Casimir inequalities for the spin-3/2 Heisenberg J₂–J₃ chain

Each site n ∈ ℤ has a spin Sₙ of length 3/2 (ħ = 1), and

H = Σₙ [Sₙ·Sₙ₊₂ + Sₙ·Sₙ₊₃].

Bound the ground-state energy per site, e, in exact rationals by adding angular momenta.

Bounds are rounded outwards (lower ones down, upper ones up), but a fraction's decimal after ≈ is rounded to the nearest. The gap and percentages come from the printed bounds, and the one after “at most” is rounded up.

Averaged over n, let x = ⟨Sₙ·Sₙ₊₂⟩ and y = ⟨Sₙ·Sₙ₊₃⟩, so that e = x + y. A block here is two groups of spins, with one coupling inside each and one between them. The pairs in a group of total length A add up to [A(A + 1) − Σs(s + 1)]/2, and groups of lengths A ≥ B have a scalar product in [−B(A + 1), AB]. A block's lowest level is a linear inequality on the means, and a linear program combines these.

Single bonds give x ≥ −15/4 and y ≥ −15/4, so e ≥ −15/4 − 15/4 = −15/2 = −7.5.

Blocks of three spins:
- S₄·(S₁ + S₂) ≥ −3/2×(3 + 1), so x + y ≥ −6 (the last optimum had −15/2).
Then e = (x + y) ≥ −6. An optimal point is x = −3, y = −3.

Blocks of four spins:
- S₄·(S₁ + S₂ + S₆) ≥ −3/2×(9/2 + 1), so 2x + y ≥ −33/4 (was −9).
- S₄·(S₁ + S₂ + S₇) ≥ −3/2×(9/2 + 1), so x + 2y ≥ −33/4 (was −9).
Then e = (1/3)(2x + y) + (1/3)(x + 2y) ≥ −11/4 − 11/4 = −11/2 = −5.5. An optimal point is x = −11/4, y = −11/4.

Blocks of five spins:
- S₄·(S₁ + S₂ + S₆ + S₇) ≥ −3/2×(6 + 1), so x + y ≥ −21/4 (was −11/2).
Then e = (x + y) ≥ −21/4 = −5.25. An optimal point is x = −3, y = −9/4. Such blocks of six gain nothing in x and y alone.

Bring in the uncoupled p = ⟨Sₙ·Sₙ₊₁⟩, q = ⟨Sₙ·Sₙ₊₄⟩, r = ⟨Sₙ·Sₙ₊₅⟩ and t = ⟨Sₙ·Sₙ₊₆⟩, which must cancel in the end:
- With S₁ + S₂ + S₃ + S₆ of length 0, 1, 2, 3, 4, 5 or 6, −8 S₇·(S₁ + S₂ + S₃ + S₆) + 3 (S₁·S₂ + S₁·S₃ + S₁·S₆ + S₂·S₃ + S₂·S₆ + S₃·S₆) is at least −45/2, −63/2, −75/2, −81/2, −81/2, −75/2 or −63/2, so 3x + 3y − 2p − 5q − 5r − 8t ≥ −81/2.
- With S₁ + S₂ + S₆ + S₇ of length 0, 1, 2, 3, 4, 5 or 6, 4 S₄·(S₁ + S₂ + S₆ + S₇) + S₁·S₂ + S₁·S₆ + S₁·S₇ + S₂·S₆ + S₂·S₇ + S₆·S₇ is at least −15/2, −33/2, −45/2, −51/2, −55/2, −57/2 or −57/2, so 8x + 8y + 2p + q + 2r + t ≥ −57/2.
- Of the 25 choices of length for S₁ + S₃ + S₆ and S₂ + S₅ + S₇, −3 (S₁ + S₃ + S₆)·(S₂ + S₅ + S₇) + 2 (S₁·S₃ + S₁·S₆ + S₃·S₆) + 3 (S₂·S₅ + S₂·S₇ + S₅·S₇) is least at (½, ½), (9/2, 7/2) and (9/2, 9/2), the first giving −3/4 − 21/2 − 63/4 = −27, so 2x + 5y − 12p − 9q + 5r − 3t ≥ −27.
- With S₁ + S₃ + S₇ of length ½, 3/2, 5/2, 7/2 or 9/2, −7 S₂·(S₁ + S₃ + S₇) + 3 (S₁·S₃ + S₁·S₇ + S₃·S₇) is at least −21, −27, −30, −30 or −27, so 3x − 14p + 3q − 7r + 3t ≥ −30.
- With S₂ + S₅ of length 0, 1, 2 or 3, −4 S₁·(S₂ + S₅) + 3 S₂·S₅ is at least 0 − 45/4 = −45/4, −6 − 33/4 = −57/4, −12 − 9/4 = −57/4 or −18 + 27/4 = −45/4, so 3y − 4p − 4q ≥ −57/4.
- S₁·S₆ ≤ 3/2×3/2, so r ≤ 9/4.
Then e = (20/1317)(3x + 3y − 2p − 5q − 5r − 8t) + (151/1317)(8x + 8y + 2p + q + 2r + t) + (8/1317)(2x + 5y − 12p − 9q + 5r − 3t) + (11/1317)(3x − 14p + 3q − 7r + 3t) + (1/439)(3y − 4p − 4q) − (55/439)r ≥ −270/439 − 2869/878 − 72/439 − 110/439 − 57/1756 − 495/1756 = −4049/878 ≈ −4.6116.

All two-group blocks of up to six among seven consecutive spins, with 6 unknowns, stay at −4049/878. The uncoupled p, q, r and t were picked with hindsight, by trying subsets of the means in this program's certificate.

From above, take products of blocks in which two groups at full length are coupled to their least total spin. The projection theorem gives the moments, and a bond between blocks has their product. Periods of 1, 2, 3, 4 and 6 sites were searched.
- Single spins, repeated every six sites: point S₁, S₂, S₆ up and S₃, S₄, S₅ down. Then x = (−4×9/4 + 2×9/4)/6 = −3/4 and y = −9/4, so e ≤ −3.
- Pairs: nothing lower was found.
- Up to four spins, repeated every six sites: couple S₁ + S₅ + S₆ (spin 9/2) with S₃ to total spin 3, pointing up, so that, for example, ⟨S₁·S₃⟩ = −11/4, ⟨Sᶻ₁⟩ = 11/8 and ⟨Sᶻ₃⟩ = −9/8; point S₂, S₄ down. Then x = (−2×11/4 + 9/4 − 2×33/16 + 121/64)/6 = −117/128 and y = (−4×33/16 − 11/4 − 99/64)/6 = −803/384, so e ≤ −577/192 ≈ −3.0052.

Numerically, weighted clusters of 6 spins certify e ≥ −4.890 (0.1 s), and a matrix-product state of bond dimension 32 certifies e ≤ −4.186 (0.9 s). The gap between the rational bounds −4049/878 and −577/192 is 1.61, about 38% of |e| ≈ 4.186. By the numerical bounds, the rational lower bound's own error is at most 27% of that gap.

The matrix-product state has x = −1.928, y = −2.259, p = 0.796, q = 0.201, r = 1.936 and t = 1.146 (uncertified). Its excess over −4049/878, which includes its own error, is the sum of each inequality's slack times its multiplier:

inequality | slack | multiplier | product
3x + 3y − 2p − 5q − 5r − 8t ≥ −81/2 | 6.494 | 20/1317 | 0.099
8x + 8y + 2p + q + 2r + t ≥ −57/2 | 1.815 | 151/1317 | 0.208
2x + 5y − 12p − 9q + 5r − 3t ≥ −27 | 6.730 | 8/1317 | 0.041
3x − 14p + 3q − 7r + 3t ≥ −30 | 3.561 | 11/1317 | 0.030
3y − 4p − 4q ≥ −57/4 | 3.485 | 1/439 | 0.008
r ≤ 9/4 | 0.314 | 55/439 | 0.039

These products, from the rounded means, add up to 0.425.

With coupling J on the y bonds, e = x + Jy. Keep to coupled pairs. Other blocks then matter too:
- S₃·(S₁ + S₅) ≥ −3/2×(3 + 1), so x ≥ −3.
- S₄·(S₁ + S₇) ≥ −3/2×(3 + 1), so y ≥ −3.

J | optimal x, y | e ≥
0 to 1 | −3, −9/4 | −3 − (9/4)J
1 to 4 | −9/4, −3 | −9/4 − 3J